Positive kernels for the spin-½ chain with Ising couplings 1/r² and short-range XX bonds

Each site n ∈ ℤ has a spin Sₙ of length ½ (ħ = 1), and

H = Σₙ Σᵣ J(r) SᶻₙSᶻₙ₊ᵣ + Σₙ [0.5 (SˣₙSˣₙ₊₁ + SʸₙSʸₙ₊₁)],

with J(r) = 1/r² for every r ≥ 1. Bound the ground-state energy per site, e, with no cut-off on the range.

Bounds are rounded outwards (lower ones down, upper ones up), and each term of a lower bound, such as the self-energy, is rounded down. Gaps and percentages come from the printed numbers.

For a block of ℓ adjacent spins with total spin T, let Q(ℓ) = (Tᶻ)² ≥ 0. Summed over positions, it holds each pair at distance r < ℓ with weight 2(ℓ − r), and each (Sᶻₙ)² with weight ℓ. Since J = 1, 1/4, 1/9, 1/16, 1/25, 1/36, … is convex, the numbers a(ℓ) = [J(ℓ − 1) − 2J(ℓ) + J(ℓ + 1)]/2 are positive: a(4) = 47/3600, a(5) = 37/7200, a(6) ≈ 0.00243, a(7) ≈ 0.00129, …. Per site, the sum of a(ℓ)Q(ℓ) over ℓ ≥ 4 is ½G(0) (Sᶻₙ)² + Σᵣ G(r) SᶻₙSᶻₙ₊ᵣ, where G equals J for r ≥ 3 and continues inwards along a straight line, G(2) = 23/144, G(1) = 5/24 and G(0) = 37/144. G is called a positive kernel because this operator is nonnegative. Odd blocks have half-integer spin and Q ≥ 1/4, so it is even at least (1/4)[a(5) + a(7) + …] ≥ 0.0018.

Taking that operator out of H leaves J − G = 19/24 at r = 1 and 13/144 at r = 2, the short-range terms, and the self-energy −(37/288) (Sᶻₙ)² = −37/1152. Apart from that constant, this is the sum of the translates of

K = (19/48) (Sᶻ₁Sᶻ₂ + Sᶻ₂Sᶻ₃) + (13/144) Sᶻ₁Sᶻ₃ + (1/4) (Sˣ₁Sˣ₂ + Sʸ₁Sʸ₂ + Sˣ₂Sˣ₃ + Sʸ₂Sʸ₃),

and so at least K's lowest level per site. The sectors of K begin at −0.29153 for total Sᶻ = ±½ (3 states) and 127/576 ≈ 0.220 for ±3/2 (1). So e ≥ −0.2916 − 0.0322 + 0.0018 = −0.322.

A matrix-product state of bond dimension 24, with blocks of over 49 spins bounded piecewise by Cauchy–Schwarz, gives e ≤ −0.2866. It has ⟨Q(4)⟩ = 0.20, ⟨Q(5)⟩ = 0.27, ⟨Q(6)⟩ = 0.21, ⟨Q(7)⟩ = 0.28 and ⟨Q(12)⟩ = 0.23. Its Σ a(ℓ)[⟨Q(ℓ)⟩ − min Q(ℓ)] over 4 ≤ ℓ ≤ 49 is 0.0036, which is 10% of the gap from −0.2866 down to −0.322.

Using only blocks with ℓ ≥ 6 gives G(0), …, G(4) ≈ 0.1011, 0.0889, 0.0767, 0.0644, 0.0522, so J − G ≈ 0.9111, 0.1733, 0.0467, 0.0103. Sharing each remaining term unevenly among its copies on five spins gives

K = 0.1 Sᶻ₁Sᶻ₂ + 0.35555 Sᶻ₂Sᶻ₃ + 0.35555 Sᶻ₃Sᶻ₄ + 0.1 Sᶻ₄Sᶻ₅ + 0.1733 Sᶻ₂Sᶻ₄ + 0.02335 Sᶻ₁Sᶻ₄ + 0.02335 Sᶻ₂Sᶻ₅ + 0.0103 Sᶻ₁Sᶻ₅ + 0.1 (Sˣ₁Sˣ₂ + Sʸ₁Sʸ₂) + 0.15 (Sˣ₂Sˣ₃ + Sʸ₂Sʸ₃) + 0.15 (Sˣ₃Sˣ₄ + Sʸ₃Sʸ₄) + 0.1 (Sˣ₄Sˣ₅ + Sʸ₄Sʸ₅).

The sectors of K begin at −0.2897 for total Sᶻ = ±½, −0.165 for ±3/2 and 0.28535 for ±5/2. So e ≥ −0.2897 − 0.0127 (self-energy) + 0.0005 (odd blocks) − 0.0001 (rounding of the couplings) = −0.302.

Below, couplings that fit in a cluster are bounded by minimizing over density matrices with equal left and right marginals. The longer ones are each set to their least value, −0.25 J(r), or absorbed in a kernel that equals J at those distances. It is the straight line, or an optimized one that may hold any squares of weighted sums of 25 adjacent spins and reweight the odd blocks. A gap is the distance to −0.2866 as a fraction of |e| ≈ 0.2866.

spins | ΣJ beyond the cluster | bond by bond | gap | straight line | gap | optimized | gap | its time
3 | 0.39 | −0.412 | 44% | −0.322 | 12% | −0.322 | 12% | 0.2 s
4 | 0.28 | −0.403 | 41% | −0.322 | 12% | −0.322 | 12% | 0.3 s
5 | 0.22 | −0.355 | 24% | −0.302 | 5.4% | −0.302 | 5.4% | 0.3 s
6 | 0.18 | −0.351 | 22% | −0.302 | 5.4% | −0.302 | 5.4% | 0.5 s
7 | 0.15 | −0.333 | 16% | −0.2949 | 2.9% | −0.2948 | 2.9% | 0.9 s
8 | 0.13 | −0.331 | 15% | −0.2949 | 2.9% | −0.2948 | 2.9% | 5 s

Altogether −0.2948 ≤ e ≤ −0.2866. The lower bound comes from the table's optimized entry for seven spins, by a separate certificate that is not printed. On eight spins the optimized kernel leaves a gap of 0.0082, 5.4 times smaller than the 0.0444 from bounding far bonds one by one. The kernels there, and the uncertified means of SᶻₙSᶻₙ₊ᵣ, are:

r | J | straight-line G | optimized G | mean with the optimized G | in the trial state
0 | – | 0.042 | 0.045 | – | –
1 | 1.0 | 0.039 | 0.044 | −0.167 | −0.167
2 | 0.25 | 0.035 | 0.041 | 0.090 | 0.092
3 | 0.11 | 0.032 | 0.038 | −0.086 | −0.084
4 | 0.063 | 0.029 | 0.033 | 0.076 | 0.072
5 | 0.040 | 0.025 | 0.029 | −0.086 | −0.068
6 | 0.028 | 0.022 | 0.024 | 0.090 | 0.064
7 | 0.020 | 0.019 | 0.020 | −0.167 | −0.062